A quantum dot of eleven unit cubes in two layers

Layer 1:
A B · ·
C D E F

Layer 2:
· G H ·
I J K ·

Layers are stacked along z, with x to the right and y up the page. Bound the lowest eigenvalue λ of the continuum −∇² in the union of A to K, with ψ = 0 on its surface. Which shared faces matter most to the lower bound?

Bounds are rounded outwards (lower ones down, upper ones up). Gaps and losses come from the printed bounds.

Enlarging the dot lowers λ, so the enclosing 4×2×2 box gives λ ≥ π²(1/16 + 1/4 + 1/4) ≥ 5.551. The ball of the same volume 11, with a radius just under 1.3797, lies lower too (Faber–Krahn), so λ ≥ π²/1.3797² ≥ 5.184. Along a wall-to-wall chord of length ℓ, the kinetic energy is at least π²/ℓ² per unit probability. Summed over the axis-parallel chords through a point, 1/ℓ² is 1/16 + 1/4 + 1/4 = 9/16 in C and D; 1/9 + 1/4 + 1/4 = 11/18 in J and K; 1/4 + 1/4 + 1/4 = 3/4 in B and G; 1/16 + 1/4 + 1 = 21/16 in E; 1/9 + 1/4 + 1 = 49/36 in I; 1/4 + 1/4 + 1 = 3/2 in A and H; and no less in F. So λ ≥ 9π²/16 ≥ 5.551.

A plane section, which costs at least its own lowest level (certified separately), can replace two of the chords. Each cube then pays for its section and for the chord normal to it.

normal | sections and their lower bounds | a cheapest cube | λ ≥
x | BDGJ 4.93; ACI, EHK 9.58; F 19.73 | D: 4.93 + π²/16 | 5.54
y | CDEFIJK 3.49; ABGH 8.58 | C: 3.49 + π²/4 | 5.95
z | ABCDEF, GHIJK 4.69 | B: 4.69 + π²/4 | 7.15

The inscribed 3×1×2 box CDEIJK gives λ ≤ 49π²/36 ≤ 13.44. A better trial state mixes the normalized ground states of four boxes, each extended by zero: u₁ on CDEIJK (3×1×2, level 13.44), u₂ on ABCD (2×2×1, level 14.81), u₃ on BDGJ (1×2×2, level 14.81) and u₄ on GHJK (2×2×1, level 14.81). Where they overlap, (∫uᵢuⱼ, ∫∇uᵢ·∇uⱼ) is (0.291, 1.77) for u₁u₂ and u₁u₄; (0.429, 2.60) for u₁u₃; (0.360, 2.67) for u₂u₃ and u₃u₄. These are rounded to the safe side, and ψ = 10u₁ + 5u₂ + 7u₃ + 5u₄ has ∫ψ² ≥ 367.66 and ∫|∇ψ|² ≤ 3901.99, so λ ≤ 10.62.

Hersch's method gives each shared face its own number p, and adds p∫ψ² over that face to the energy on one side and −p∫ψ² on the other, which changes nothing in total. Each cube then separates into intervals with these Robin coefficients at their ends (∞ at walls), and λ is at least the lowest cube's level. The table gives each interval's two coefficients and its ground state, with rounded constants and coordinates measured within the cube, and adds up the exact levels, each rounded down.

cube | x ends: ground state | y | z | level ≥
A | (∞, −1.6): sinh(1.43x) | (−0.9, ∞): sin(0.542(1−y)) | (∞, ∞): sin(πz) | −2.04 + 0.29 + 9.86 = 8.11
B | (1.6, ∞): sin(2.20(1−x)) | (−0.7, ∞): sin(0.921(1−y)) | (∞, 0): sin(πz/2) | 4.83 + 0.84 + 2.46 = 8.13
C | (∞, −1): x | (∞, 0.9): sin(1.99y) | (∞, 1): sin(2.03z) | 3.97 + 4.11 = 8.08
D | (1, 1.5): cos(1.42x − 0.61) | (∞, 0.7): sin(1.92y) | (∞, 0): sin(πz/2) | 2.02 + 3.68 + 2.46 = 8.16
E | (−1.5, 3.4): sinh(1.43(1−x) + 0.45) | (∞, ∞): sin(πy) | (∞, −0.8): sin(0.759z) | −2.06 + 9.86 + 0.57 = 8.37
F | (−3.4, ∞): sinh(3.39(1−x)) | (∞, ∞): sin(πy) | (∞, ∞): sin(πz) | −11.51 + 9.86 + 9.86 = 8.21
G | (∞, 1.6): sin(2.20x) | (−0.7, ∞): sin(0.921(1−y)) | (0, ∞): cos(πz/2) | 4.83 + 0.84 + 2.46 = 8.13
H | (−1.6, ∞): sinh(1.43(1−x)) | (−0.9, ∞): sin(0.542(1−y)) | (∞, ∞): sin(πz) | −2.04 + 0.29 + 9.86 = 8.11
I | (∞, −1.5): sinh(1.29x) | (∞, ∞): sin(πy) | (−1, ∞): (1−z) | −1.66 + 9.86 = 8.20
J | (1.5, 0.9): cos(1.39x − 0.82) | (∞, 0.7): sin(1.92y) | (0, ∞): cos(πz/2) | 1.94 + 3.68 + 2.46 = 8.08
K | (−0.9, ∞): sin(0.542(1−x)) | (∞, 0.9): sin(1.99y) | (0.8, ∞): sin(1.96(1−z)) | 0.29 + 3.97 + 3.83 = 8.09

Hence λ ≥ 8.08, set by C and J, which beats the planes' 7.15. Subdividing tightens this. Each row below uses the optimal p on its grid for the lower bound, and Rayleigh–Ritz with piecewise triquadratic functions for the upper one. Graded parts grow as 1:3:5 from both ends.

parts per side | numbers p | functions | lower | upper | gap/upper | time
1 | 15 | 31 | 8.15 | 9.45 | 14% | 7 ms
2 equal | 192 | 447 | 8.46 | 9.22 | 8.2% | 30 ms
4 equal | 1824 | 4543 | 8.75 | 9.14 | 4.3% | 0.3 s
4 graded | 1824 | 4543 | 8.85 | 9.11 | 2.9% | 0.3 s
6 graded | 6480 | 16511 | 8.96 | 9.10 | 1.5% | 2.9 s

The undivided cubes give 8.152 with optimal p. Here one face at a time is held at p = 0, a plain Neumann cut, and the others are re-optimized.

face | size of its best p | λ ≥ | loss
A–B | 1.66 | 7.837 | 0.315
G–H | 1.64 | 7.841 | 0.311
I–J | 1.58 | 7.881 | 0.271
D–E | 1.55 | 7.882 | 0.270
G–J or B–D | 0.72 | 7.958 | 0.194
C–D | 0.90 | 7.994 | 0.158
J–K | 0.87 | 8.000 | 0.152
C–I | 0.92 | 8.080 | 0.072
E–K | 0.82 | 8.087 | 0.065
H–K | 0.84 | 8.087 | 0.065
A–C | 0.81 | 8.093 | 0.059
E–F | 3.41 | 8.130 | 0.022
D–J | 0.004 | 8.152 | <0.001
B–G | 0.005 | 8.152 | <0.001

The largest p, 3.41 at E–F, isn't the most needed: its two cubes hold 3.4% of the best trial state, and those of A–B hold 14%.